A quantum dot of 17 unit cubes in three layers

Layer 1:
· · · · ·
· · · · ·
· A · · ·
· B · C ·

Layer 2:
· · D · ·
· E F G H
I J K · ·
L M N O ·

Layer 3:
· · · · ·
· · · P ·
· · · · ·
· Q · · ·

Layers are stacked along z, with x to the right and y up the page. Bound the lowest eigenvalue λ of the continuum −∇² in the union of A to Q, with ψ = 0 on its surface. How much does λ rise when one cube is removed?

Bounds, including those on each rise, are rounded outwards (lower ones down, upper ones up). Gaps and rises come from the printed bounds.

Enlarging the dot lowers λ, so the enclosing 5×4×3 box gives λ ≥ π²(1/25 + 1/16 + 1/9) ≥ 2.108. The ball of the same volume 17, with a radius just under 1.5951, lies lower too (Faber–Krahn), so λ ≥ π²/1.5951² ≥ 3.879. Along a wall-to-wall chord of length ℓ, the kinetic energy is at least π²/ℓ² per unit probability. Summed over the axis-parallel chords through a point, 1/ℓ² is 1/16 + 1/9 + 1/9 = 41/144 in M; 1/9 + 1/9 + 1/4 = 17/36 in J; 1/16 + 1/16 + 1 = 9/8 in F and N; 1/16 + 1/9 + 1 = 169/144 in E and K; 1/16 + 1/4 + 1 = 21/16 in G, L and O; 1/9 + 1/4 + 1 = 49/36 in B and I; and no less in A, C, D, H, P and Q. So λ ≥ 41π²/144 ≥ 2.810.

A plane section, which costs at least its own lowest level (certified separately), can replace two of the chords. Each cube then pays for its section and for the chord normal to it.

normal | sections and their lower bounds | a cheapest cube | λ ≥
x | ABEJMQ 4.47; DFKN 10.48; CO, GP, IL 12.33; H 19.73 | E: 4.47 + π²/16 | 5.08
y | BCLMNOQ 6.51; EFGHP 8.03; AIJK 8.10; D 19.73 | N: 6.51 + π²/16 | 7.12
z | DEFGHIJKLMNO 2.60; AB 12.33; C, P, Q 19.73 | M: 2.60 + π²/9 | 3.69

The inscribed 2×3×1 box EFJKMN gives λ ≤ 49π²/36 ≤ 13.44. A better trial state mixes the normalized ground states of four boxes, each extended by zero: u₁ on EFJKMN (2×3×1, level 13.44), u₂ on IJKLMN (3×2×1, level 13.44), u₃ on ABJM (1×2×2, level 14.81) and u₄ on BMQ (1×1×3, level 20.84). Where they overlap, (∫uᵢuⱼ, ∫∇uᵢ·∇uⱼ) is (0.656, 7.92) for u₁u₂; (0.291, 1.77) for u₁u₃; (0.153, 0.718) for u₁u₄; (0.429, 2.60) for u₂u₃; (0.307, 1.44) for u₂u₄; (0.486, 6.54) for u₃u₄. These are rounded to the safe side, and ψ = 5u₁ + 10u₂ + 8u₃ + 2u₄ has ∫ψ² ≥ 381.412 and ∫|∇ψ|² ≤ 4342.04, so λ ≤ 11.39.

Hersch's method gives each shared face its own number p, and adds p∫ψ² over that face to the energy on one side and −p∫ψ² on the other, which changes nothing in total. Each cube then separates into intervals with these Robin coefficients at their ends (∞ at walls), and λ is at least the lowest cube's level. The table gives each interval's two coefficients and its ground state, with rounded constants and coordinates measured within the cube, and adds up the exact levels, each rounded down.

cube | x ends: ground state | y | z | level ≥
A | (∞, ∞): sin(πx) | (0.4, ∞): sin(1.79(1−y)) | (∞, −2.1): sinh(2.03z) | 9.86 + 3.20 − 4.12 = 8.94
B | (∞, ∞): sin(πx) | (∞, −0.4): sin(1.26y) | (∞, −1.7): sinh(1.55z) | 9.86 + 1.59 − 2.42 = 9.03
C | (∞, ∞): sin(πx) | (∞, ∞): sin(πy) | (∞, −3.3): sinh(3.29z) | 9.86 + 9.86 − 10.83 = 8.89
D | (∞, ∞): sin(πx) | (−3.3, ∞): sinh(3.29(1−y)) | (∞, ∞): sin(πz) | 9.86 − 10.83 + 9.86 = 8.89
E | (∞, 0.8): sin(1.96x) | (−2.2, ∞): sinh(2.14(1−y)) | (∞, ∞): sin(πz) | 3.83 − 4.58 + 9.86 = 9.11
F | (−0.8, 2.6): sinh(0.419(1−x) + 0.16) | (−1, 3.3): sinh(0.758(1−y) + 0.23) | (∞, ∞): sin(πz) | −0.18 − 0.58 + 9.86 = 9.10
G | (−2.6, 3.3): sinh(2.60(1−x) + 1.1) | (∞, ∞): sin(πy) | (∞, 3.3): sin(2.49z) | −6.75 + 9.86 + 6.22 = 9.33
H | (−3.3, ∞): sinh(3.29(1−x)) | (∞, ∞): sin(πy) | (∞, ∞): sin(πz) | −10.83 + 9.86 + 9.86 = 8.89
I | (∞, −2): sinh(1.92x) | (0.1, ∞): sin(1.63(1−y)) | (∞, ∞): sin(πz) | −3.67 + 2.66 + 9.86 = 8.85
J | (2, 1.5): cos(1.63x − 0.89) | (−0.2, 2.2): sin(0.955(1−y) + 0.41) | (2.1, ∞): sin(2.31(1−z)) | 2.65 + 0.91 + 5.33 = 8.89
K | (−1.5, ∞): sinh(1.29(1−x)) | (0, 1): cos(0.860y) | (∞, ∞): sin(πz) | −1.66 + 0.74 + 9.86 = 8.94
L | (∞, −1.9): sinh(1.80x) | (∞, −0.1): sin(1.50y) | (∞, ∞): sin(πz) | −3.24 + 2.26 + 9.86 = 8.88
M | (1.9, 1.8): cos(1.67x − 0.85) | (∞, 0.2): sin(1.69y) | (1.7, 3.3): sin(1.82(1−z) + 0.50) | 2.79 + 2.85 + 3.30 = 8.94
N | (−1.8, 2.7): sinh(1.78(1−x) + 0.79) | (∞, 0): sin(πy/2) | (∞, ∞): sin(πz) | −3.17 + 2.46 + 9.86 = 9.15
O | (−2.7, ∞): sinh(2.67(1−x)) | (∞, ∞): sin(πy) | (3.3, ∞): sin(2.49(1−z)) | −7.16 + 9.86 + 6.22 = 8.92
P | (∞, ∞): sin(πx) | (∞, ∞): sin(πy) | (−3.3, ∞): sinh(3.29(1−z)) | 9.86 + 9.86 − 10.83 = 8.89
Q | (∞, ∞): sin(πx) | (∞, ∞): sin(πy) | (−3.3, ∞): sinh(3.29(1−z)) | 9.86 + 9.86 − 10.83 = 8.89

Hence λ ≥ 8.85, set by I, which beats the planes' 7.12. Subdividing tightens this. Each row below uses the optimal p on its grid for the lower bound, and Rayleigh–Ritz with piecewise triquadratic functions for the upper one. Graded parts grow as 1:3:5 from both ends.

parts per side | numbers p | functions | lower | upper | gap/upper | time
1 | 20 | 41 | 8.95 | 10.11 | 11% | 10 ms
2 equal | 284 | 651 | 9.09 | 9.94 | 8.6% | 50 ms
4 equal | 2768 | 6839 | 9.41 | 9.84 | 4.4% | 0.6 s
4 graded | 2768 | 6839 | 9.53 | 9.81 | 2.9% | 0.6 s
6 graded | 9900 | 25091 | 9.64 | 9.80 | 1.6% | 4.2 s

Removing a cube can only raise λ. The same method encloses the new level, here for seven of the cubes, favouring the well-occupied ones, beside the (uncertified) probability that each held before. Rises are measured from [9.64, 9.80].

removed | probability | lower | upper | rise
A | 5.8% | 11.14 | 11.40 | 13% to 19%
F, which cuts off D and GHP | 0.9% | 9.69 | 9.98 | at most 3.6%
J | 36% | 15.32 | 15.72 | 56% to 64%
K | 6.4% | 10.74 | 11.05 | 9.5% to 15%
L | 3.7% | 10.41 | 10.71 | 6.2% to 12%
M, which cuts off Q | 32% | 12.83 | 13.13 | 30% to 37%
N, which cuts off CO | 4.5% | 10.53 | 10.85 | 7.4% to 13%